Bound states of a network with seven attractive vertices and four leads

The wires are AB, EH, HI, HJ, JK of length 1; AC, AD, IK of length 2; CE, DL, EF, EG, JL of length 3. Half-infinite leads start at A, D, G and H. A continuous ψ has the energy ∫ψ′² + Σαψ(vertex)², with α = −1 at B, C, G, H, I, J and L; α = 0 at A, D and E; α = 2 at F and K. Count the levels λ = −κ² below the continuum, and bound them.

Bounds on λ and κ are rounded outwards (lower ones down, upper ones up), and for the supersolution κ coth κℓ is rounded down and κ/sinh κℓ up. Percentages and factors come from the printed bounds, and are rounded up.

For given vertex values, named after the vertices, the least energy is approached with ψ linear on the wires and nearly constant on the leads:

2A² − C²/6 + 5D²/6 + 2E² + 7F²/3 − 2G²/3 + 2H² + I²/2 + 4J²/3 + 7K²/2 − L²/3 − 2AB − AC − AD − 2CE/3 − 2DL/3 − 2EF/3 − 2EG/3 − 2EH − 2HI − 2HJ − IK − 2JK − 2JL/3
= (7/3)(F − E/7)² − (2/3)(G + E/2)² − (1/6)(C + 3A + 2E)² + (5/6)(D − 3A/5 − 2L/5)² + (39/14)(E + 14A/39 − 14H/39)² + (1/2)(I − 2H − K)² + 3(K − H/3 − J/3)² − (9/13)(H − 14A/27 + 52J/27)² + (289/81)(J − 56A/289 − 27L/289)² − (2158/4335)(L + 1147A/2158)² + (6547/2158)(A − 2158B/6547)² − (2158/6547)B².

With five negative squares, there are exactly five negative levels.

Cutting every wire at its midpoint lowers all levels, and forcing ψ = 0 at a vertex's neighbours raises the lowest. Either way, each attractive vertex is left at the centre of a star, whose κ solves one equation.

vertex | cut star | pinned star
B | κ[tanh(κ/2)] = 1, κ ≤ 1.544 | unbound: Σ1/ℓ = 1 ≥ 1
C | κ[tanh(κ) + tanh(3κ/2)] = 1, κ ≤ 0.714 | κ[coth(2κ) + coth(3κ)] = 1, κ ≥ 0.323
G | κ[1 + tanh(3κ/2)] = 1, κ ≤ 0.587 | κ[1 + coth(3κ)] = 1, κ ≥ 0.47
H | κ[1 + 3 tanh(κ/2)] = 1, κ ≤ 0.553 | unbound: Σ1/ℓ = 3 ≥ 1
I | κ[tanh(κ/2) + tanh(κ)] = 1, κ ≤ 0.888 | unbound: Σ1/ℓ = 3/2 ≥ 1
J | κ[2 tanh(κ/2) + tanh(3κ/2)] = 1, κ ≤ 0.693 | unbound: Σ1/ℓ = 7/3 ≥ 1
L | κ[2 tanh(3κ/2)] = 1, κ ≤ 0.661 | κ[2 coth(3κ)] = 1, κ ≥ 0.429

So −2.39 ≤ λ₁ ≤ −0.220.

For given vertex values, the least energy plus κ²∫ψ² is a quadratic form. Its matrix Q has the diagonal α + κ×(leads) + Σκ coth κℓ and the off-diagonals −κ/sinh κℓ. At κ = 0.84, (κ coth κℓ, κ/sinh κℓ) is (1.224, 0.892) for ℓ = 1; (0.900, 0.325) for ℓ = 2; (0.850, 0.137) for ℓ = 3. Rounded down and applied to (5, 20, 3, 1, 1, 1, 1, 2, 2, 2, 1, 1), Q gives

A: 3.864×5 − 0.892×20 − 0.325×(3 + 1) = 0.18
B: 0.224×20 − 0.892×5 = 0.02
C: 0.750×3 − 0.325×5 − 0.137×1 = 0.488
D: 2.590×1 − 0.325×5 − 0.137×1 = 0.828
E: 3.774×1 − 0.137×(3 + 1 + 1) − 0.892×2 = 1.305
F: 2.850×1 − 0.137×1 = 2.713
G: 0.690×1 − 0.137×1 = 0.553
H: 3.512×2 − 0.892×(1 + 2 + 2) = 2.564
I: 1.124×2 − 0.892×2 − 0.325×1 = 0.139
J: 2.298×2 − 0.892×(2 + 1) − 0.137×1 = 1.783
K: 4.124×1 − 0.325×2 − 0.892×2 = 1.69
L: 0.700×1 − 0.137×(1 + 2) = 0.289

Such a positive vector with no negative row (a supersolution) makes Q positive semidefinite, so λ₁ ≥ −0.7056. In general Q has one negative pivot for each level below −κ². Take the pivots from A to L.

At κ = 0.83 they are 3.83, 0.011, 0.194, 0.524, 3.36, 2.84, 0.666, 3.25, 0.866, 1.97, 3.49, 0.630, and at 0.829 the negative one is D's −0.23, so −0.6889 ≤ λ₁ ≤ −0.6872.
At κ = 0.529 they are 2.97, −0.216, 0.274, 1.80, 2.63, 2.56, 0.085, 2.37, 0.382, 0.988, 1.39, 0.00072, and at 0.528 the negative ones are B's −0.22 and L's −0.0043, so −0.2799 ≤ λ₂ ≤ −0.2787.
At κ = 0.484 they are 2.86, −0.247, 0.207, 1.69, 2.42, 2.52, 0.00015, −60.1, 0.739, 1.71, 2.94, 0.0052, and at 0.483 the negative ones are B's −0.25, G's −0.0017 and L's −0.0035, so −0.23426 ≤ λ₃ ≤ −0.23328.
At κ = 0.407 they are 2.67, −0.299, 0.104, 1.51, 1.84, 2.45, −0.147, 2.19, 0.227, 0.335, −7.21, 2.7×10⁻⁵, and at 0.406 the negative ones are B's −0.30, G's −0.15, K's −7.8 and L's −0.0041, so −0.16565 ≤ λ₄ ≤ −0.16483.
At κ = 0.327 they are 2.50, −0.350, 0.012, 1.33, −4.43, 2.45, −0.221, 2.67, 0.243, 0.604, −1.95, 0.014, and at 0.326 the negative ones are B's −0.35, E's −5.1, G's −0.22, K's −2.4 and L's −0.017, so −0.10693 ≤ λ₅ ≤ −0.10627.

Against those upper bounds, κ² of the deepest cut stars overstates the binding energies by at most a factor of 3.5, a factor of 2.9, a factor of 2.2, a factor of 3.0 and a factor of 4.2, and the supersolution, with κ set just above the numerical ground state's, overstates the first by at most 2.7%.